20 particles with the Coulomb repulsion 1/r in a periodic 3D cell

20 identical classical particles lie in a periodic cell of volume 20, which is a 1 : 1 : √2 box. They and their images interact by v(r) = 1/r, in a uniform neutralizing background. Enclose e₀, the least value of the energy per particle e.

Bounds, including those on the frustration, are rounded outwards (lower ones down, upper ones up). Gaps come from the printed bounds.

The edges are 2.418, 2.418, 3.42, and the wave exp(2πik·x) with indices (n₁ n₂ n₃) has k² = q/11.696, where q = 2n₁² + 2n₂² + n₃². Take Ewald's split v = s + w with s = erfc(√π r)/r, and let a hat denote the Fourier transform. Then e = b + ½ Σ s(r) + ½ Σ m ŵ(k). The first sum is over a particle's partners and images, averaged over particles, and the second over k ≠ 0, with m = |Σ exp(2πik·x)|²/400. The constant is b = [−ŝ(0) − w(0)]/2 = −1.5. Both sums are nonnegative, and a particle's own images give 1.11×10⁻⁹, so e₀ ≥ −1.5000.

A Bravais lattice fits if its reciprocal basis has integer indices with determinant ±20. The best found are:
basis | q | first three r (partners) | ½ Σ s | ½ Σ m ŵ | e, at most
(1 2 2) (1 2 −2) (2 −1 2) | 14, 14, 14 | 1.081 (4), 1.147 (8), 1.529 (4) | 0.026667825 | 0.029682099 | −1.443650076
(2 0 2) (0 2 2) (0 2 −3) | 12, 12, 17 | 0.967 (2), 1.108 (4), 1.209 (4) | 0.03171 | 0.03495 | −1.4333
(1 2 1) (2 −1 2) (2 −1 −2) | 11, 14, 14 | 1.047 (4), 1.081 (4), 1.297 (4) | 0.0310 | 0.0357 | −1.4333
(1 0 3) (1 −2 −2) (1 2 −2) | 11, 14, 14 | 1.004 (4), 1.185 (2), 1.209 (2) | 0.03214 | 0.03607 | −1.4317
None of 304 numerical descents beats the first.

Following Delsarte and Yudin, move a function g(x) = Σ g_k cos(2πk·x)/20 from the first sum to the second. Both stay nonnegative if g lies below s summed over images and g_k ≥ −ŵ(k), and the bound rises by [g₀ − g(0)]/2. Linear programs find g, and Taylor bounds on boxes prove the inequality. Gaps are relative to the 0.0563 between b and the upper bound. Unused waves have g_k = 0, so their ½ Σ m ŵ is dropped, which is listed for the best trial on the same scale. The relaxed (dual) optimum can give an unused wave an impossible m ≤ −0.002, and the first with k² < 5.5 is named.
q up to | waves | lower bound | gap | dropped | violated | seconds
4 | 20 | −1.4947 | 91% | 53% | m(1 1 1) = −0.49 | 0.2
8 | 48 | −1.4790 | 63% | 53% | m(0 0 3) = −0.39 | 0.2
14 | 122 | −1.4575 | 25% | 8.7% | m(2 2 1) = −0.037 | 0.3
27 | 318 | −1.444525 | 1.6% | under 0.1% | m(1 1 5) = −0.079 | 0.7
42 | 584 | −1.44365189 | 0.0032% | under 0.1% | – | 3.2 (second of two passes)
57 | 918 | −1.443650138 | 0.00011% | under 0.1% | – | 0.9 (second of two passes)
So −1.443650138 ≤ e₀ ≤ −1.443650076. The smallest gaps also reflect the solver's tolerance, which tightens from row to row.

Some waves of the best certificate, with m averaged over those related by symmetry (uncertified; 0 means zero within the solvers' tolerance):
indices | number | q | k | ŵ | ŵ + g_k | m, relaxed | m, trial
(0 0 1) | 2 | 1 | 0.292 | 2.85 | 2.87 | 0 | 0
(1 0 0) | 4 | 2 | 0.414 | 1.09 | 1.09 | 0 | 0
(1 0 1) | 8 | 3 | 0.506 | 0.554 | 0.545 | 0 | 0
(1 1 2) | 8 | 8 | 0.827 | 0.0543 | 0.0335 | 0 | 0
(2 0 0) | 4 | 8 | 0.827 | 0.0543 | 0.0279 | 0 | 0
(0 0 3) | 2 | 9 | 0.877 | 0.0369 | 0.0268 | 0 | 0
(2 0 1) | 8 | 9 | 0.877 | 0.0369 | 0.0156 | 0 | 0
(2 1 0) | 8 | 10 | 0.925 | 0.0254 | 0.0043 | 0 | 0
(1 0 3) | 8 | 11 | 0.970 | 0.0176 | 0.0046 | 0 | 0
(2 1 1) | 16 | 11 | 0.970 | 0.0176 | 5.4×10⁻⁶ | 0 | 0
(2 0 2) | 8 | 12 | 1.013 | 0.0124 | 4.8×10⁻⁶ | 0 | 0
(1 1 3) | 8 | 13 | 1.054 | 0.00872 | 9.2×10⁻⁶ | 0 | 0
(2 1 2) | 16 | 14 | 1.094 | 0.00619 | 0 | 0.50 | 0.50
(0 0 4) | 2 | 16 | 1.170 | 0.00316 | 0 | 1 | 1
(2 2 0) | 4 | 16 | 1.170 | 0.00316 | 2.7×10⁻⁶ | 0 | 0
(2 0 3) | 8 | 17 | 1.206 | 0.00228 | 1.8×10⁻⁶ | 0 | 0
(2 2 1) | 8 | 17 | 1.206 | 0.00228 | 3.1×10⁻⁶ | 0 | 0
(1 0 4) | 8 | 18 | 1.241 | 0.00164 | 4.7×10⁻⁶ | 0 | 0
(3 0 0) | 4 | 18 | 1.241 | 0.00164 | 5.8×10⁻⁶ | 0 | 0
(2 1 3) | 16 | 19 | 1.275 | 0.00119 | 0.00023 | 0 | 0

The infinite bcc crystal has e = −1.444230752. This cell provably frustrates it, by between 0.000580 and 0.000581 per particle.